Stretching zero-point energy of difluoroacetylene

Consider the 3 bonds of difluoroacetylene (SMILES FC#CF), leaving out all other motion: 1 and 2 are C–F (1.285 Å, a = 2.11 Å⁻¹); 3 is C–C (1.184 Å, a = 1.9 Å⁻¹). With Δrᵢ a bond's extension and aᵢ its Morse parameter, let xᵢ = aᵢΔrᵢ ∈ ℝ, pᵢ = −i∂/∂xᵢ and yᵢ = 1 − exp(−xᵢ). Wilson's kinetic matrix and B3LYP/def2-TZVPP force constants, rounded and without couplings under 0.4%, give symmetric matrices g and f. In cm⁻¹, H = p·gp + y·fy, with

p·gp = 10.2(p₁² + p₂²) + 10.14p₃² − 11.26(p₁p₃ + p₂p₃),
y·fy = 48100(y₁² + y₂²) + 129300y₃² + 4404y₁y₂ + 3065(y₁y₃ + y₂y₃).

Bound its lowest eigenvalue E. All claims are about this model, not about experiment.

Bounds, including any figure marked "at least", are rounded outwards (lower ones down, upper ones up); within lower bounds, ε and d·η/2 are rounded up, while the full N is shrunk slightly. The percentages below come from the printed numbers.

Uncoupled, each bond would be a Morse oscillator with energy √(gᵢᵢfᵢᵢ) − gᵢᵢ/4, in all 2·697.893 + 1142.499 = 2538.285. Since |2gᵢⱼpᵢpⱼ| ≤ ε(gᵢᵢpᵢ² + gⱼⱼpⱼ²) for ε = |gᵢⱼ|/√(gᵢᵢgⱼⱼ), and likewise for f, paying for the cross terms leaves the shares (0.446, 0.446, −0.108) of the gᵢᵢ and (0.934, 0.934, 0.96) of the fᵢᵢ. With a share that is negative, this way of separating the bonds gives no useful bound.

Completing a square with any vector field F(x) gives p·gp ≥ div F − F·g⁻¹F. Take F = N(y − η) for a matrix N with diagonal d, so that div F = Σdᵢ(1 − yᵢ), and put η = f⁻¹d/2. What remains is a quadratic form, and

E ≥ tr N − d·η/2 whenever f − Nᵀg⁻¹N ⪰ 0.

For N = diag(359.9, 359.9, 501.8) that matrix has the pivots 25300, 22900, 35.6, and E ≥ 1221.6 − 1.74. The choice N = √(gf) makes the matrix vanish. Its trace is half the sum of the harmonic frequencies 799.1, 1368.4, 2553.5, which before their rounding is at least 2360.48. It has d = (642.16, 642.16, 1076.17) and η = (0.00626, 0.00626, 0.00401), whose unrounded values give d·η/2 ≤ 6.18. A rounded version that passes the test exactly is N = [642.15, −42.06, −424.95; −42.06, 642.15, −424.95; −159.68, −159.68, 1076.16], which gives 2354.28.

From above, take the product of exp(−bᵢ(1 − mᵢ)xᵢ + bᵢyᵢ), with b = (68.67, 68.67, 112.9) and means ⟨y⟩ = m = (0.00683, 0.00683, 0.00427). Its energy is 1265.61 (kinetic) + 1265.85 (variances) + 7.23 (m·fm). Ritz's method multiplies it by polynomials in y. Each distance below is to the best opposite bound, 2354.30 or 2354.73, relative to the anharmonic correction 6.18.

method | bound | distance | time
N diagonal | ≥ 1219.86 | 18400% | 30 ms
N on bonds that meet (7 entries) | ≥ 2303.6 | 827% | 30 ms
N full (9 entries) | ≥ 2354.30 | 7.0% | 4 ms
degree 0 (1 function) | ≤ 2538.7 | 2980% | 20 ms
degree 2 (10 functions) | ≤ 2381.7 | 443% | 20 ms
degree 4 (35 functions) | ≤ 2359.5 | 84% | 20 ms
degree 6 (84 functions) | ≤ 2355.7 | 23% | 30 ms
degree 8 (165 functions) | ≤ 2354.92 | 10% | 30 ms
degree 12 (455 functions) | ≤ 2354.74 | 7.1% | 30 ms
degree 16 (969 functions) | ≤ 2354.73 | 7.0% | 40 ms

So 2354.30 ≤ E ≤ 2354.73 for difluoroacetylene, and the uncoupled value is too high by at least 180.

Forcing some entries of N to zero, and maximizing its trace again, shows what the 2 kinds of pair with the largest |NᵢⱼNⱼᵢ| are worth; the loss is the fall in the lower bound. Couplings are relative to the geometric mean of the diagonal, and the correlation of the y's is the Ritz state's.

pairs | bonds | in g | in f | correlation | loss
(1,3) (2,3) | C–F, C–C | −0.554 | 0.019 | −0.321 | 780
(1,2) | C–F, C–F | 0 | 0.046 | −0.102 | 51

Gaps and ratios use the printed bounds unless stated. Intermediate decimals and uncertified values are each rounded from full precision. The final lower bound is that of the full N, kept to eight decimals. The rounded N that is printed proves less.